A donor in a parabolic well and a perpendicular magnetic field

The confinement has ω_z = 4, and B = 0.5 lies along z. In effective atomic units and without spin, H = ½(p + A)² + 8z² − 1/r, with A = (−0.25y, 0.25x, 0). Enclose E, the lowest level with L_z = m = −2 and odd parity under z → −z, in the 3D continuum.

Bounds, including intermediate ones, are rounded outwards (lower ones down, upper ones up). Gaps and percentages come from the printed numbers.

In this sector H = H₀ − 1/r with H₀ = ½p² + 0.03125ρ² + 8z² − 0.5, where ρ² = x² + y². Its transverse frequency is 0.25. Its spectrum in the sector starts at E₀ = 3·0.25 + 1.5·4 − 0.5 = 6.25.

Dropping the harmonic terms leaves the Coulomb level n = 4, so E ≥ −1/32 − 0.5. By the diamagnetic inequality in the half-space z > 0, 0.09(p + A)² − 1/r ≥ −0.125/0.18. The rest of H is at least 5.6382, so E ≥ 4.9437. The tangent 0.03125ρ² ≥ 0.4841 − 1.875/ρ² turns |m| = 2 into 0.5 and n into 2.5, so dropping the well in z, E ≥ −0.0959. Giving 0.0465p² to the attraction puts its level n = 4 at −0.03125/0.093. Then H₀ − 0.0465p² starts at 6.75·√0.907 − 0.5 ≥ 5.9284. Together, E ≥ 5.5923. From above, the trial function r³ e^(−λr) with nℓ = 4f has ⟨H⟩ = 0.5λ² − 0.25λ − 0.5 + 60.46875/λ², and λ = 3.4 gives E ≤ 9.6609.

To prove E ≥ ε, show that H − ε has no negative eigenvalue. For a share t of the kinetic energy, write H − ε = [t(p² + λ²)/2 − 1/r] + W. The bracket is diagonal in the Sturmians, which are Coulomb functions with the common exponent λ and ⟨1/r⟩ = 1. Its entries are tλn − 1, with n = radial nodes + ℓ + 1, so only the first few are negative. If W ≥ 0, then W ≥ WP(PWP)⁻¹PW for any projector P (Aronszajn), and with P on a few Sturmians that leaves a finite matrix. For one function φ, with w = ⟨s, Wφ⟩ on each Sturmian s, the determinant changes sign, so that one negative eigenvalue is lifted, if ⟨φ, Wφ⟩ + Σw²/(tλn − 1) < 0. Sturmians left out of a table have w = 0.

Take t = 0.061, λ = 3.5 and ε = 5.66. Then H₀ − 0.0305p² starts at 6.75·√0.939 − 0.5 ≥ 6.0408. That is at least ε + tλ²/2 = 6.033625, so W ≥ 0. For the single Sturmian φ with nℓ = 4f,
  Wφ = [13.146/r − 12.285 + 0.03125ρ² + 8z²]φ.
The table has each operator's element between s and φ at λ = 1. By scaling, w is their sum with the weights −12.285/3.5 = −3.51, 0.03125/3.5³ ≈ 7.2886e-4 and 8/3.5³ ≈ 0.18659, plus 13.146 for s = φ.
s (nℓ) | overlap | ρ² | z² | w | tλn − 1 | w²/(tλn − 1)
4f | 4 | 60 | 30 | 4.747 | −0.146 | −154.3
5f | −√2 | −45√2 | −45√2/2 | −1.020 | 0.0675 | 15.41
6f | 0 | 30 | 15 | 2.821 | 0.281 | 28.32
6h | 0 | −12√5 | 12√5 | 4.987 | 0.281 | 88.51
7f | 0 | −√30 | −√30/2 | −0.5150 | 0.4945 | 0.5363
7h | 0 | 2√15 | −2√15 | −1.440 | 0.4945 | 4.193
The last column and ⟨φ, Wφ⟩ = 4.747 add up to −13 < 0. That lifts the bracket's only negative entry, so E ≥ 5.66.

Now P takes all Sturmians with n ≤ N. The upper bound is Rayleigh–Ritz's in the same shells, with its own λ, and both are checked in interval arithmetic.
N | functions | λ | t | lower | upper | gap/binding | seconds, given λ
4 | 1 | 3.5 | 0.061 | 5.66 | 9.7 | 12 | 0.02
5 | 2 | 3 | 0.068 | 5.71 | 9.3 | 10 | 0.02
6 | 4 | 4 | 0.043 | 5.75 | 7.7 | 5.7 | 0.02
8 | 9 | 4 | 0.04 | 5.79 | 6.85 | 3.1 | 0.02
10 | 16 | 5 | 0.026 | 5.828 | 6.46 | 1.8 | 0.02
13 | 30 | 4 | 0.034 | 5.862 | 6.23 | 1.1 | 0.03
17 | 56 | 5 | 0.0227 | 5.889 | 6.02 | 0.38 | 0.05
23 | 110 | 5 | 0.0219 | 5.9019 | 5.926 | 0.070 | 0.09
31 | 210 | 6 | 0.01607 | 5.90617 | 5.9077 | 0.0045 | 0.2
43 | 420 | 6 | 0.01606 | 5.906498 | 5.9065546 | 1.6e-4 | 2
54 | 676 | 10 | 0.006434 | 5.9065451 | 5.9065464 | 3.8e-6 | 7
The binding energy obeys 0.3434536 ≤ E₀ − E ≤ 0.3434549, and relative gaps use its lower end. The earlier lower bounds fall short of the best upper one by 1870% (free atom), 280% (diamagnetic inequality), 1750% (tangent), 91% (shared kinetic energy) and 72% (one-function projection).

Keeping only the lowest angular momenta, at N = 31 and the same λ, with t searched afresh:
max ℓ | its weight in ψ at N = 54 (uncertified) | lower | upper
3 | 0.2423 | 5.60 | 9.2
5 | 0.2754 | 5.73 | 7.5
7 | 0.2082 | 5.79 | 6.80
9 | 0.1300 | 5.832 | 6.43
11 | 0.0725 | 5.860 | 6.22

The best Ritz function's moments (uncertified), with the first trial's in brackets, are ⟨1/r⟩ ≈ 0.365 (0.850), ⟨ρ²⟩ ≈ 9.62 (1.30) and ⟨z²⟩ ≈ 0.374 (0.649).

Varying a factor on the confining frequencies:
factor | E₀ | binding at least | at most
0.3 | 2.05 | 0.32169 | 0.32170
0.7 | 4.45 | 0.33864 | 0.33866
1 | 6.25 | 0.34345 | 0.34346
1.4 | 8.65 | 0.34677 | 0.34710

The sector's lowest level of H + gρ² is concave in g, and its slope is the mean ⟨ρ²⟩. So the chords between lower bounds at ±g and E ≤ 5.9065464 enclose that mean.
g | lower at g | lower at −g | mean ≥ | ≤
0.009 | 5.9883423 | 5.8136200 | 9.0 | 10.4
0.0009 | 5.9151464 | 5.8978082 | 9.55 | 9.71
0.00009 | 5.9074108 | 5.9056574 | 9.60 | 9.88
The magnetic moment is −dE/dB = 1 − 0.125⟨ρ²⟩, so it lies between −0.214 and −0.200.